Choosing N-representability conditions beyond P, Q and G: one C–C σ bond and two C–O π bonds of glyoxylic acid with its C2–C3 bond stretched to 1.70 Å

Glyoxylic acid (C₂H₂O₃, SMILES O=CC(=O)O, with its heavy atoms numbered from the left), with its C2–C3 bond stretched from 1.53 to 1.70 Å. Bond lengths in Å: O1–C2 1.19; C3–O4 1.20. We keep 6 electrons in 6 atom-centred combinations of RHF/6-31G orbitals, and freeze the other 32. They are 1 = sp(C2→C3), 2 = sp(C3→C2), 3 = p(O1), 4 = p(C2), 5 = p(C3), 6 = p(O4).

H = Σ h_pq E_pq + ½ Σ (pq|rs)(E_pq E_rs − δ_qr E_ps), where E_pq = a_p†a_q + b_p†b_q, and a and b annihilate up and down electrons. Our bounds are for this finite model, defined by these rounded integrals, with h_pq = h_qp, (pq|rs) = (qp|rs) = (rs|pq) and all others zero. All energies are in millihartree.
h11 = −2360, h22 = −2425, h33 = −1954, h44 = −2143, h55 = −2101, h66 = −2006, h12 = −362, h34 = −148, h35 = 3, h36 = −3, h45 = −63, h46 = 5, h56 = −170
(11|11) = 741, (11|22) = 450, (11|33) = 357, (11|44) = 598, (11|55) = 339, (11|66) = 233, (22|22) = 778, (22|33) = 241, (22|44) = 350, (22|55) = 605, (22|66) = 341, (33|33) = 828, (33|44) = 371, (33|55) = 196, (33|66) = 143, (44|44) = 642, (44|55) = 280, (44|66) = 199, (55|55) = 632, (55|66) = 367, (66|66) = 804
(12|12) = 12, (13|13) = 2, (14|14) = 60, (15|15) = 2, (16|16) = 1, (23|23) = 1, (24|24) = 2, (25|25) = 72, (26|26) = 1, (34|34) = 5, (45|45) = 2, (56|56) = 6
(11|12) = 12, (11|34) = −12, (11|35) = 1, (11|46) = 2, (11|56) = −3, (22|12) = 18, (22|34) = −5, (22|35) = 2, (22|56) = −9, (33|12) = −16, (33|34) = −17, (33|35) = 3, (33|36) = 1, (33|45) = −3, (33|46) = 1, (33|56) = −2, (44|12) = −2, (44|34) = −7, (44|45) = −6, (44|46) = 3, (44|56) = −1, (55|12) = 2, (55|34) = −3, (55|35) = 3, (55|45) = −6, (55|56) = −4, (66|12) = −7, (66|34) = −2, (66|35) = 1, (66|36) = 1, (66|45) = −3, (66|56) = −6
(12|34) = 1, (12|45) = 3, (12|56) = 1, (13|14) = −4, (13|23) = −1, (13|25) = −1, (14|15) = 5, (14|24) = 3, (14|25) = 15, (14|26) = −1, (15|24) = 2, (15|25) = 4, (16|25) = 1, (16|26) = −1, (24|25) = 5, (25|26) = −4

How cheaply can we bound the energy E of the lowest singlet to within 0.3? The variational 2-RDM (two-electron reduced density matrix) lower bound, or bootstrap, is a semidefinite program. Its unknowns are the one- and two-body moments (expectation values), and it minimizes ⟨H⟩ under conditions that the true state meets. The moments that it finds, the minimizer, need not be those of any state. They can be taken real, and averaged over spin rotations and the changes of orbitals' signs that leave H unchanged. We start with the sum rules ⟨N⟩ = 6, ⟨E_pq N⟩ = 6⟨E_pq⟩ and ⟨S²⟩ = 0, and with ⟨O†O⟩ ≥ 0 for every O that removes two electrons (the P condition), adds two (Q) or moves one (G). At each step we try further conditions, going on to larger ones, up to a limit, if none gains much. We shortlist them by their results, and from that list keep the cheapest that meets the target, or else the cheapest that gains at least two thirds as much as the best.

For orbital 1, say, α1 = a1†a1, β1 = b1†b1, α1′ = 1 − α1, n1 = E11, m1 = 2 − n1, q1 = n1 − 1, S1 is its spin, and s1 projects on single occupation. A configuration lists the number of electrons in each orbital. The upper bound comes from a trial state, here the lowest singlet eigenvector, at −9112.925. Its main configurations, with their weights rounded down, are 111111 23.3%, 111102 14.4%, 112011 9.2%, 021111 8.3%, 201111 7.0%, 021102 6.2%. Numbers are computed in floating point unless they are called proved. Proved bounds are rounded outwards. Unproved energies and gains can be off by 1 in their last digit, as we round them so that they add up. Working uses the printed numbers, an expectation value given without working uses the unrounded moments, and a 0 may be a small number rounded.

Step 1. P, Q and G give −9118.772, which leaves a gap of 5.847. We show a few of the moments, rounded, in units of 10⁻⁴. We mostly pick ones that differ a lot from the trial state's, or that a test below depends on.
moment | meaning | trial state | minimizer
S1·S2 | spin correlation of sp(C2→C3) and sp(C3→C2) | −4456 | −4538
S1·S3 | spin correlation of sp(C2→C3) and p(O1) | −197 | −319
S1·S4 | spin correlation of sp(C2→C3) and p(C2) | 179 | 314
S2·S3 | spin correlation of sp(C3→C2) and p(O1) | 184 | 318
S2·S4 | spin correlation of sp(C3→C2) and p(C2) | −190 | −313
E54 | an electron from p(C2) to p(C3) | 1311 | 1425
E52² | a pair from sp(C3→C2) to p(C3) | −106 | −175
Against the trial state, the minimizer changes the terms of H that move no electrons by −9.77. Among the others, it saves most on moving an electron from p(C2) to p(C3) (−1.83).

To find the numbered tests, we scan thousands of simple inequalities at the minimizer, and pick a few that it breaks, favouring short ones with a large estimated gain.

Erdahl's T2 condition is ⟨O†O + OO†⟩ ≥ 0 for any sum O of products of a creator followed by two annihilators. The three-body terms cancel.
(1) This tests the spins and occupations of sp(C2→C3), sp(C3→C2) and p(C2) with the T2 operators u = b1†a1a2, v = b4†a2a4 and w = b5†a2a5, writing (u,v) for ⟨u†v + vu†⟩.
(u,u) = ⟨α1β1′α2 + α1′β1α2′⟩ = ⟨½ s1 + ⅔ S1·S2⟩ = ½(6053) + ⅔(−4538) ≈ 1.2
(v,v) = ⟨α2α4β4′ + α2′α4′β4⟩ = ⟨½ s4 + ⅔ S2·S4⟩ = ½(6683) + ⅔(−313) ≈ 3133
(w,w) = ⟨α2α5β5′ + α2′α5′β5⟩ = ⟨½ s5 + ⅔ S2·S5⟩ = ½(5880) + ⅔(275) ≈ 3123
(u,v) = ⟨a1†b4†b1a4⟩ = ⟨−⅔ S1·S4⟩ = −⅔(314) ≈ −209
(u,w) = ⟨a1†b5†b1a5⟩ = ⟨−⅔ S1·S5⟩ = −⅔(−276) = 184
(v,w) = ⟨−a4†b5†b4a5⟩ = ⟨⅔ S4·S5⟩ = ⅔(−152) ≈ −101
For O = 20u + v − w, (O,O) = 400(1.2) + 3133 + 3123 + 40(−209) − 40(184) − 2(−101) = −8782, which is impossible. The trial state gives 3153. Mixing in 8782/11935 ≈ 74% of the trial state would repair it, so alone it can close at most that much of the gap.

T1 is like T2, but for products of three annihilators.
(2) This tests the spins and occupations of sp(C2→C3), sp(C3→C2) and p(C2) with the T1 operators u = a1a2b4 and v = b1a2a4.
(u,u) = ⟨α1α2β4 + α1′α2′β4′⟩ = ⟨¼ + ¼ q1q2 + ¼ q1q4 + ¼ q2q4 + ⅓ S1·S2 − ⅓ S1·S4 − ⅓ S2·S4⟩ = 2500 + ¼(−3947) + ¼(−194) + ¼(187) + ⅓(−4538) − ⅓(314) − ⅓(−313) = −1.5, which is already impossible
(v,v) = ⟨β1α2α4 + β1′α2′α4′⟩ = ⟨¼ + ¼ q1q2 + ¼ q1q4 + ¼ q2q4 − ⅓ S1·S2 − ⅓ S1·S4 + ⅓ S2·S4⟩ = 2500 + ¼(−3947) + ¼(−194) + ¼(187) − ⅓(−4538) − ⅓(314) + ⅓(−313) ≈ 2815
(u,v) = ⟨−a1†b4†b1a4⟩ = ⟨⅔ S1·S4⟩ = ⅔(314) ≈ 209
For O = 15u − v, (O,O) = 225(−1.5) + 2815 − 30(209) = −3792.5, which is impossible. The trial state gives 2306.

T2′ extends T2 by letting each of its two squares add its own single annihilators, on any of the same orbitals, to O. Three sets in braces give the orbitals for each of O's three factors. Doublet or quartet limits O to that spin.
A condition's cost is its number of Lagrange multipliers: one for an equation or inequality, and r(r + 1)/2 for each spin block with r rows, which makes 2034 for P, Q and G. Its least eigenvalue is that of its matrix at the current minimizer, in the moments' units, with a row for each distinct product of operators. Its gain is the rise in the bound when we add it and solve again.
To search for good orbitals for a type of condition, we estimate the gains of many choices, solve with up to three of the most promising, and list the best. Other candidates may just take the orbitals of a numbered test. In all we solve with 15 conditions, and list 8.
condition | cost | least eigenvalue | gain
(1) alone | 1 | – | 0.780
(2) with any coefficients | 3 | −17 | 0.449
(1) with any coefficients | 6 | −23 | 0.798
T2 on {3,4,6}†{2}{1,2} | 51 | −41 | 1.006
T1 on {1}{2,4,5}{2,4,5} | 51 | −24 | 0.935
T2′ on {3,4}†{2}{1,2} | 108 | −38 | 0.948
(2) for every choice of orbitals | 120 | – | 0.692
quartet T2 on {1,2,3,4,5,6}†{1,4}{2,4} | 171 | −27 | 0.959
We keep (1) alone, and the gap falls to 5.067.

Step 2.
moment | meaning | trial state | minimizer
s1 | sp(C2→C3) singly occupied | 5973 | 6014
S1·S3 | spin correlation of sp(C2→C3) and p(O1) | −197 | −336
S2·S3 | spin correlation of sp(C3→C2) and p(O1) | 184 | 314
S2·S6 | spin correlation of sp(C3→C2) and p(O4) | −193 | −274
E54 | an electron from p(C2) to p(C3) | 1311 | 1414

(3) This tests the amplitude for moving two electrons from sp(C2→C3) and sp(C3→C2) to p(C3) with the T1 operators u = a1b1a2, v = a1a5b5 and w = a2a4b4.
(u,u) = ⟨α1β1α2 + α1′β1′α2′⟩ = ⟨½ − ½ s1 + ½ q1q2⟩ = 5000 − ½(6014) + ½(−3984) = 1
(v,v) = ⟨α1α5β5 + α1′α5′β5′⟩ = ⟨½ − ½ s5 + ½ q1q5⟩ = 5000 − ½(5875) + ½(459) = 2292
(w,w) = ⟨α2α4β4 + α2′α4′β4′⟩ = ⟨½ − ½ s4 + ½ q2q4⟩ = 5000 − ½(6683) + ½(174) = 1745.5
(u,v) = ⟨−a5†b5†b1a2⟩ = ⟨−½ E51E52⟩ = −½(−245) = 122.5
(u,w) = ⟨a4†b4†b1a1⟩ = ⟨½ E41²⟩ = ½(−146) = −73
(v,w) = 0
For O = 20u − v + w, (O,O) = 400(1) + 2292 + 1745.5 − 40(122.5) + 40(−73) − 2(0) = −3382.5, which is impossible. The trial state gives 2878.

(4) This tests the amplitude for moving two electrons from sp(C3→C2) and p(C3) to sp(C2→C3) and p(O4) with the T2 operators u = b6†a1a2, v = b1†a2a5 and w = b1†a1a6.
(u,u) = ⟨α1α2β6′ + α1′α2′β6⟩ = ⟨¼ + ¼ q1q2 − ¼ q1q6 − ¼ q2q6 + ⅓ S1·S2 + ⅓ S1·S6 + ⅓ S2·S6⟩ = −4, which is already impossible
(v,v) = ⟨β1′α2α5 + β1α2′α5′⟩ = ⟨¼ − ¼ q1q2 − ¼ q1q5 + ¼ q2q5 + ⅓ S1·S2 + ⅓ S1·S5 + ⅓ S2·S5⟩ = 1767
(w,w) = ⟨α1β1′α6 + α1′β1α6′⟩ = ⟨½ s1 + ⅔ S1·S6⟩ = 3173
(u,v) = ⟨a5†b6†b1a1⟩ = ⟨½ E51E61⟩ = 112
(u,w) = ⟨−a6†b6†b1a2⟩ = ⟨−½ E61E62⟩ = 73
(v,w) = ⟨a1†a6†a5a2⟩ = ⟨⅙ E12E65 − ⅙ E62E15⟩ = 2082
For O = 15u − 2v + w, (O,O) = 225(−4) + 4(1767) + 3173 − 60(112) + 30(73) − 4(2082) = −3517, which is impossible. The trial state gives 2215. So alone it can close at most 3517/5732 ≈ 61% of the gap.

Braces limit O to some orbitals.
We solve with 13 conditions, and list 7.
condition | cost | least eigenvalue | gain
(4) alone | 1 | – | 0.188
(3) with any coefficients | 6 | −8.8 | 0.247
T2 on {3,4,6}†{2}{1,2} | 51 | −20 | 0.295
quartet T1 on {1,2,4,5,6} | 55 | −14 | 0.271
T2 on {3,4,5,6}†{1}{1,2} | 88 | −26 | 0.656
quartet T2 on {1,2,3,4,5,6}†{1,3}{2,3} | 171 | −22 | 0.255
T1 on {2,5}{1,2,6}{1,5,6} | 181 | −33 | 0.874
We keep T2 on {3,4,5,6}†{1}{1,2}, and the gap falls to 4.411.

Step 3.
moment | meaning | trial state | minimizer
S2·S5 | spin correlation of sp(C3→C2) and p(C3) | 174 | 249
S3·S5 | spin correlation of p(O1) and p(C3) | 78 | 158
S3·S6 | spin correlation of p(O1) and p(O4) | −180 | −270
E54 | an electron from p(C2) to p(C3) | 1311 | 1421
E12E54 | electrons from sp(C3→C2) to sp(C2→C3) and from p(C2) to p(C3) | 1505 | 1825

(5) This tests the amplitude for moving two electrons from sp(C3→C2) and p(C2) to sp(C2→C3) and p(C3) with the T2 operators u = a2†a5a6, v = a1†a4a6, w = b2†a5b6 and x = b5†b1a6.
(u,u) = ⟨α2′α5α6 + α2α5′α6′⟩ = ⟨¼ − ¼ q2q5 − ¼ q2q6 + ¼ q5q6 − ⅓ S2·S5 − ⅓ S2·S6 + ⅓ S5·S6⟩ = 85
(v,v) = ⟨α1′α4α6 + α1α4′α6′⟩ = ⟨¼ − ¼ q1q4 − ¼ q1q6 + ¼ q4q6 − ⅓ S1·S4 − ⅓ S1·S6 + ⅓ S4·S6⟩ = 2396
(w,w) = ⟨β2′α5β6 + β2α5′β6′⟩ = ⟨¼ − ¼ q2q5 − ¼ q2q6 + ¼ q5q6 + ⅓ S2·S5 − ⅓ S2·S6 − ⅓ S5·S6⟩ = 3136
(x,x) = ⟨β1β5′α6 + β1′β5α6′⟩ = ⟨¼ − ¼ q1q5 + ¼ q1q6 − ¼ q5q6 − ⅓ S1·S5 − ⅓ S1·S6 + ⅓ S5·S6⟩ = 1855
(u,v) = ⟨−a1†a5†a4a2⟩ = ⟨−⅙ E12E54 + ⅙ E52E14⟩ = −445
(u,w) = ⟨a2†b6†b2a6⟩ = ⟨−⅔ S2·S6⟩ = 169
(u,x) = ⟨a5†b5†b1a2⟩ = ⟨½ E51E52⟩ = −125
(v,w) = 0
(v,x) = ⟨a4†b5†b1a1⟩ = ⟨½ E41E51⟩ = −40
(w,x) = 0
For O = 17u + 3v − w + x, (O,O) = 289(85) + 9(2396) + 3136 + 1855 + 102(−445) − 34(169) + 34(−125) − 6(0) + 6(−40) − 2(0) = −4506, which is impossible. The trial state gives 2828. So alone it can close at most 4506/7334 ≈ 61% of the gap.

We solve with 22 conditions, and list 9.
condition | cost | least eigenvalue | gain
(5) alone | 1 | – | 0.260
(5) with any coefficients | 10 | −16 | 0.260
quartet T2 on {1,2,3}†{1,4}{2,4} | 45 | −5.5 | 0.042
T1 on {1}{1,2}{3,4,5} | 51 | −24 | 0.284
quartet T1 on {1,2,4,5,6} | 55 | −16 | 0.300
T2 on {2,5,6}†{1}{1,2,5} | 141 | −11 | 0.135
T1 on {1,2,4,5} | 220 | −17 | 0.618
T1 on {2,5}{1,2,5,6}{2,4,5,6} | 451 | −29 | 1.418
quartet T2 on {1,2,3,4,6}†{2,4,5}{3,4,5} | 465 | −19 | 0.620
We keep T1 on {2,5}{1,2,5,6}{2,4,5,6}, and the gap falls to 2.993.

Step 4.
moment | meaning | trial state | minimizer
q2 | excess electrons in sp(C3→C2) | 449 | 424
S1·S5 | spin correlation of sp(C2→C3) and p(C3) | −186 | −247
S2·S6 | spin correlation of sp(C3→C2) and p(O4) | −193 | −255
E54 | an electron from p(C2) to p(C3) | 1311 | 1398
E41E32 | electrons from sp(C2→C3) to p(C2) and from sp(C3→C2) to p(O1) | 87 | 304
Against the trial state, the minimizer changes the terms of H that move no electrons by −3.88. Among the others, it saves most on moving an electron from p(C2) to p(C3) (−1.38), then a pair from sp(C2→C3) to p(C2) (−0.79).

(6) X = −q1 − q2, or 2 less the electrons in sp(C2→C3) and sp(C3→C2), takes integer values, so X² ≥ X.
⟨X⟩ = ⟨−q1 − q2⟩ = −(−459) − 424 = 35
⟨X²⟩ = ⟨2 − s1 − s2 + 2 q1q2⟩ = 20000 − 5986 − 5980 + 2(−4004) = 26
⟨½X(X − 1)⟩ = ½(26) − ½(35) = −4.5, which is impossible. The trial state gives 5.7.

(7) This tests the amplitude for moving an electron from p(O1) to p(C3) with the T1 operators u = a3b3a4, v = a3a4b4, w = a3b4a5 and x = a1b2a3.
(u,u) = ⟨α3β3α4 + α3′β3′α4′⟩ = ⟨½ − ½ s3 + ½ q3q4⟩ = 27
(v,v) = ⟨α3α4β4 + α3′α4′β4′⟩ = ⟨½ − ½ s4 + ½ q3q4⟩ = 73
(w,w) = ⟨α3β4α5 + α3′β4′α5′⟩ = ⟨¼ + ¼ q3q4 + ¼ q3q5 + ¼ q4q5 − ⅓ S3·S4 + ⅓ S3·S5 − ⅓ S4·S5⟩ = 3418
(x,x) = ⟨α1β2α3 + α1′β2′α3′⟩ = ⟨¼ + ¼ q1q2 + ¼ q1q3 + ¼ q2q3 − ⅓ S1·S2 + ⅓ S1·S3 − ⅓ S2·S3⟩ = 2829
(u,v) = ⟨b4†b3 − b4†b3α3 − b4†b3α4⟩ = ⟨−½ E43n4 + ½ E43m3⟩ = −4
(u,w) = ⟨a5†b4†b3a4⟩ = ⟨⅙ E53 + ⅙ E53q4 + ⅓ E43E54⟩ = 284
(u,x) = ⟨−a4†b3†b2a1⟩ = ⟨−⅙ E31E42 − ⅓ E41E32⟩ = −153
(v,w) = ⟨a5†a4 − a5†a4α3 − a5†a4β4⟩ = ⟨−⅙ E54 + ½ E54m4 − ⅙ E54q3 + ⅙ E34E53⟩ = 158
(v,x) = ⟨a4†b4†b2a1⟩ = ⟨½ E41E42⟩ = −72
(w,x) = ⟨−a5†b4†b2a1⟩ = ⟨−⅙ E41E52 − ⅓ E51E42⟩ = 20
For O = 20u + 6v − 2w + x, (O,O) = 400(27) + 36(73) + 4(3418) + 2829 + 240(−4) − 80(284) + 40(−153) − 24(158) + 12(−72) − 4(20) = −4607, which is impossible. The trial state gives 1870. So alone it can close at most 4607/6477 ≈ 71% of the gap.

We can ask that a few orbitals have a positive reduced density matrix, with only the electron numbers and spins that the other orbitals can complete. Its higher moments are new unknowns, shared with any other condition on those orbitals. A density matrix has a row for each allowed state. Higher moments are chosen to make the least eigenvalue as large as possible, even where kept conditions share them.
We solve with 22 conditions, and list 12. From a long list like this one we also drop some at random, but never the best of all.
condition | cost | least eigenvalue | gain
(7) alone | 1 | – | 0.259
(7) with any coefficients | 10 | −11 | 0.264
density matrix of {1,2} | 15 | −0.56 | 0.014
(6) for every choice of orbitals | 15 | – | 0.014
T1 on {1}{2,3}{1,2,3,4,6} | 120 | −12 | 0.268
T2′ on {1,3,4}†{1}{1,2,4} | 297 | −10 | 0.189
T2 on {1,2,3,4,6}†{1}{1,2,3} | 380 | −13 | 0.256
density matrices of {1,2,3}, {1,2,4}, {3,4,5} and {3,4,6} | 420 | −1.1 | 0.759
quartet T2 on {2,3,4}†{1,3,4,5}{2,3,4,5} | 465 | −25 | 0.614
quartet T2 on {1,2,3,4,6}†{2,4,5}{3,4,5} | 465 | −16 | 0.488
quartet T2 on {2,3,4,6}†{1,2,3,4}{2,3,4,5} | 820 | −26 | 0.759
T1 on {1,2,3,4,5} | 875 | −28 | 1.322
We keep T1 on {1,2,3,4,5}, and the gap falls to 1.671.

Step 5.
moment | meaning | trial state | minimizer
S3·S5 | spin correlation of p(O1) and p(C3) | 78 | 101
S3·S6 | spin correlation of p(O1) and p(O4) | −180 | −219
S4·S6 | spin correlation of p(C2) and p(O4) | 88 | 116
E54 | an electron from p(C2) to p(C3) | 1311 | 1408
E52² | a pair from sp(C3→C2) to p(C3) | −106 | −144

We solve with 13 conditions, and list 7.
condition | cost | least eigenvalue | gain
T1 on {3,4,5,6} | 220 | −17 | 0.137
density matrices of {1,2,3}, {1,2,4}, {3,4,5} and {3,4,6} | 420 | −0.81 | 0.052
T2′ on {4,5,6} | 606 | −6.4 | 0.012
quartet T2 on {1,2,3,4,5,6}†{3,5,6}{4,5,6} | 666 | −13 | 0.140
T2 on {4,5,6}†{3,5,6}{4,5,6} | 1074 | −12 | 0.049
all of T1 | 2695 | −18 | 0.823
T2′ on {1,3,5,6}†{1,2,6}{1,2,5,6} | 2785 | −6.9 | 0.034
The last addition has cut the gain of the density matrices of {1,2,3}, {1,2,4}, {3,4,5} and {3,4,6} from 0.759 to 0.052. We keep all of T1, and the gap falls to 0.848.

Step 6.
moment | meaning | trial state | minimizer
q1q4 | excess electrons in sp(C2→C3) times excess electrons in p(C2) | −109 | −142
S1·S3 | spin correlation of sp(C2→C3) and p(O1) | −197 | −210
S2·S3 | spin correlation of sp(C3→C2) and p(O1) | 184 | 198
E54 | an electron from p(C2) to p(C3) | 1311 | 1336
E52E14 | electrons from sp(C3→C2) to p(C3) and from p(C2) to sp(C2→C3) | −732 | −780

We solve with 9 conditions, and list 6.
condition | cost | least eigenvalue | gain
quartet T2 on {1,2,3,4,5,6}†{3,5,6}{4,5,6} | 666 | 2.7 | 0.000
quartet T2 on {1,2,3,5,6}†{1,2,5,6}{2,3,4,5,6} | 2485 | −1.4 | 0.059
quartet T2 on {1,3,4,5,6}†{1,3,4,5,6}{2,3,4,5,6} | 2850 | −1.8 | 0.073
T2′ on {2,3,4,5} | 2928 | −3.7 | 0.057
T2 on {1,2,4,5,6}†{1,3,5,6}{1,2,3,4,5,6} | 15365 | −8.1 | 0.201
all of T2′ | 30201 | −27 | 0.751
We keep all of T2′, and the gap falls to 0.097.

These six additions cost 34311, and meet the target. Leaving out each addition in turn would lose 0.000, 0.000, 0.000, 0.000, 0.001 and 0.751. So all of T1, the costliest that the target can spare, could now be dropped, which would save 2695 and leave a gap of 0.098. For comparison, P, Q and G would leave 0.848 with all of T1 at a cost of 2695, or 0.098 with all of T2′ at a cost of 30201.

For the conditions that we kept, the Lagrange multipliers write H as a constant plus terms with nonnegative expectation values (a sum-of-squares certificate, too long to print). Rounding them and the trial state, checking in exact arithmetic and rounding the result outwards proves −9113.022 ≤ E ≤ −9112.924.
Evaluating the certificate in the trial state shows where the remaining gap is, rounded so as to add up: 0.001 in P, 0.005 in Q, 0.037 in G, 0.003 in all of T1 and 0.051 in all of T2′. The other conditions have under 0.001 each.